The vorticity at which a superconducting disc nucleates in a non-uniform field

The linearized Ginzburg–Landau operator H = (−i∇ − A)² + 4r² acts on the continuum disc r < 1, with ∂ψ/∂r = −½ψ at r = 1. The field is B = 8r², so A_φ = 2r³. Which angular factor e^(imφ) has the lowest level E, and what is E?

Bounds are rounded outwards (lower ones down, upper ones up). Gaps come from the printed numbers.

The enclosed flux is Φ = 2r⁴ quanta, and sector m has the potential (m − Φ)²/r² + 4r². Since 0 ≤ Φ ≤ 2, any m < 0 or m > 2 has a higher potential everywhere than the nearer of those two, and can't be lowest. Put x = r² and write the radial function as r^|m| f(x). For f > 0 obeying the boundary conditions, a sector's lowest level lies within the range of Hf/f (Barta). When its numerator and denominator are expanded in x^j(1 − x)^(n − j), with n the larger degree, Hf/f is a weighted mean of the ratios of their coefficients. Numerical solutions suggest separating the sectors at 4.9.

m = 0: Hf = −4x f″ − 4f′ + (4x + 4x³)f, with f′(1) = −(1/4)f(1).
  f = 8 − 7x + 3x², f′ = −7 + 6x,
  Hf/f = (28 − 16x − 28x² + 44x³ − 28x⁴ + 12x⁵)/(8 − 7x + 3x²).
The ratios are 28/8 ≈ 3.50, 124/33 ≈ 3.76, 188/55 ≈ 3.42, 144/47 ≈ 3.06, 52/21 ≈ 2.48, 12/4 ≈ 3.00, all below 4.9.

m = 1: Hf = −4x f″ − 8f′ + 4x³ f, with f′(1) = −(3/4)f(1).
  f = 8 − 5x + x², f′ = −5 + 2x,
  Hf/f = (40 − 24x + 32x³ − 20x⁴ + 4x⁵)/(8 − 5x + x²).
The ratios are 40/8 ≈ 5.00, 176/35 ≈ 5.03, 304/61 ≈ 4.98, 288/53 ≈ 5.43, 148/23 ≈ 6.43, 32/4 ≈ 8.00, all above 4.9.

m = 2: Hf = −4x f″ − 12f′ − (4x − 4x³)f, with f′(1) = −(5/4)f(1).
  f = 9 − 5x, f′ = −5,
  Hf/f = (60 − 36x + 20x² + 36x³ − 20x⁴)/(9 − 5x).
The ratios are 60/9 ≈ 6.67, 204/31 ≈ 6.58, 272/39 ≈ 6.97, 208/21 ≈ 9.90, 60/4 ≈ 15.00, all above 4.9.

So the ground state has m = 0. Polynomials fitted to flatten Hf/f about the numerical energies, checked exactly, for it and for m = 1, which lies about 2.56 higher:
degree | E ≥ | E ≤ | m = 1 level ≥ | ≤ | E's gap/splitting | seconds
3 | 3.19 | 3.46 | 5.875 | 5.904 | 0.11 | 0.01
4 | 3.329 | 3.342 | 5.877 | 5.903 | 0.0051 | 0.02
6 | 3.33506 | 3.33538 | 5.890434 | 5.890520 | 1.3e-4 | 0.02
8 | 3.3352127 | 3.3352179 | 5.8904761 | 5.8904772 | 2.0e-6 | 0.03

The candidate sectors' lowest levels are about 3.335 (m = 0), 5.890 (m = 1) and 9.831 (m = 2).

The lowest sector as B is scaled:
factor | m | lower | upper
0.3 | 0 | 2.7113 | 2.7114
0.55 | 0 | 2.8638 | 2.8639
0.85 | 0 | 3.1529 | 3.1530
1 | 0 | 3.3352 | 3.3353
1.1 | 0 | 3.4686 | 3.4687